Intermediate Hamiltonians for a harmonic trap with a Gaussian dimple

In the continuum in three dimensions, H = −½∇² + V(r) (ħ = 1, unit mass), with V(r) = r²/2 − e^(−0.5r²). Bound the lowest level E with ℓ = 0 and with ℓ = 1, by splitting off a solvable harmonic Hamiltonian H₀ and projecting the rest on N functions. Errors, in brackets, are relative to the kinetic energy.

Bounds are rounded outwards (lower ones down, upper ones up). Errors come from the printed numbers.

Write H = H₀ + W with W > 0. By Cauchy–Schwarz, W ≥ Σ|i⟩(B⁻¹)ᵢⱼ⟨j| for any N functions, where Bᵢⱼ = ⟨i|1/W|j⟩. Bazley takes H₀'s lowest eigenstates, so the levels are bounded below by those of an N×N matrix, but capped at the first level of H₀ that is left out. Ritz's upper bound uses ⟨i|W|j⟩ in place of B⁻¹. Integrals and eigenvalues are enclosed in interval arithmetic, and errors are measured from the middle of a validated node count's interval. The tables give that matrix's lowest eigenvalue, the cap, and the resulting bounds.

For ℓ = 0, 0.93068283 < E < 0.93068284, with a kinetic energy near 0.892, and the next level is between 3.164658 and 3.164660, with a kinetic energy near 1.86. The base potential 0.5r² − 1.25 leaves W = 1.25 − e^(−0.5r²). H₀'s levels begin 1/4, 9/4 and 4.25, and its first two reduced radial functions are r e^(−r²/2) and (1 − 2r²/3)r e^(−r²/2). In the first, ⟨1/W⟩ ≈ 1.621291, whose inverse 0.616792 replaces ⟨W⟩ = 5/4 − 2√6/9 ≈ 0.705669. For N = 2, with normalized functions, B ≈ [[1.62129, 0.498819], [0.498819, 1.36650]] and B⁻¹ ≈ [[0.694828, −0.253636], [−0.253636, 0.824382]].
N | matrix's lowest | cap | lower | Ritz | lower, next level
1 | 0.8668 | 9/4 | 0.866 (7.3%) | 0.956 (2.8%) | 2.25 (49%)
2 | 0.9150 | 4.25 | 0.915 (1.8%) | 0.9336 (0.33%) | 3.104 (3.3%)
3 | 0.92767 | 6.25 | 0.9276 (0.35%) | 0.93107 (0.043%) | 3.140 (1.3%)
4 | 0.930116 | 8.25 | 0.93011 (0.064%) | 0.930738 (0.0062%) | 3.1579 (0.36%)
6 | 0.9306609 | 49/4 | 0.930660 (0.0026%) | 0.9306844 (0.00018%) | 3.16427 (0.021%)

Lowering the base to 0.5r² − 4.2 makes W more nearly constant, but lowers the caps. In its lowest state, ⟨1/W⟩ ≈ 0.274720, whose inverse 3.64007 replaces ⟨W⟩ = 4.2 − 2√6/9 ≈ 3.65567. For N = 2, with normalized functions, B ≈ [[0.27471995, 0.016268210], [0.016268210, 0.26064874]] and B⁻¹ ≈ [[3.6535742, −0.22803530], [−0.22803530, 3.8508137]].
N | matrix's lowest | cap | lower | Ritz | lower, next level
1 | 0.94007 | −0.7 | −0.70 (183%) | 0.956 (2.8%) | −0.70 (208%)
2 | 0.930158 | 1.3 | 0.93015 (0.060%) | 0.9336 (0.33%) | 1.30 (100%)
3 | 0.930408 | 3.3 | 0.93040 (0.032%) | 0.93107 (0.043%) | 3.16392 (0.040%)
4 | 0.9306137 | 5.3 | 0.930613 (0.0078%) | 0.930738 (0.0062%) | 3.16405 (0.033%)
6 | 0.93067945 | 9.3 | 0.9306794 (0.00039%) | 0.9306844 (0.00018%) | 3.164605 (0.0029%)
The cap sets the lower bound on E at N = 1.
The lowered base gives the better lower bound on E at N = 2, 3, 4 and 6.

For ℓ = 1, 2.11694769 < E < 2.11694770, with a kinetic energy near 1.41, and the next level is between 4.235456 and 4.235457, with a kinetic energy near 2.35. With the base 0.5r² − 1.25, H₀'s levels begin 5/4, 3.25 and 5.25, and its first two reduced radial functions are r²e^(−r²/2) and (1 − 2r²/5)r²e^(−r²/2). In the first, ⟨1/W⟩ ≈ 1.214007, whose inverse 0.823718 replaces ⟨W⟩ = 5/4 − 4√6/27 ≈ 0.887113. For N = 2, with normalized functions, B ≈ [[1.214007, 0.2899389], [0.2899389, 1.159818]] and B⁻¹ ≈ [[0.876020, −0.218993], [−0.218993, 0.916950]].
N | matrix's lowest | cap | lower | Ritz | lower, next level
1 | 2.0737 | 3.25 | 2.073 (3.1%) | 2.138 (1.5%) | 3.25 (42%)
2 | 2.1028 | 5.25 | 2.102 (1.1%) | 2.1199 (0.21%) | 4.190 (1.9%)
3 | 2.11365 | 7.25 | 2.1136 (0.24%) | 2.11740 (0.032%) | 4.214 (0.91%)
4 | 2.116242 | 9.25 | 2.11624 (0.050%) | 2.117021 (0.0052%) | 4.2288 (0.28%)
6 | 2.1169157 | 53/4 | 2.116915 (0.0023%) | 2.1169500 (0.00016%) | 4.23501 (0.019%)

Lowering the base to 0.5r² − 4.2 makes W more nearly constant, but lowers the caps. In its lowest state, ⟨1/W⟩ ≈ 0.261437, whose inverse 3.82501 replaces ⟨W⟩ = 4.2 − 4√6/27 ≈ 3.83711. For N = 2, with normalized functions, B ≈ [[0.261437008, 0.0130998464], [0.0130998464, 0.255458416]] and B⁻¹ ≈ [[3.8348668, −0.19665105], [−0.19665105, 3.9246157]].
N | matrix's lowest | cap | lower | Ritz | lower, next level
1 | 2.12501 | 0.3 | 0.30 (129%) | 2.138 (1.5%) | 0.30 (167%)
2 | 2.116522 | 2.3 | 2.11652 (0.030%) | 2.1199 (0.21%) | 2.30 (82%)
3 | 2.116643 | 4.3 | 2.11664 (0.022%) | 2.11740 (0.032%) | 4.23479 (0.028%)
4 | 2.1168599 | 6.3 | 2.116859 (0.0063%) | 2.117021 (0.0052%) | 4.23485 (0.026%)
6 | 2.11694266 | 10.3 | 2.1169426 (0.00036%) | 2.1169500 (0.00016%) | 4.235392 (0.0027%)
The cap sets the lower bound on E at N = 1.
The lowered base gives the better lower bound on E at N = 2, 3, 4 and 6.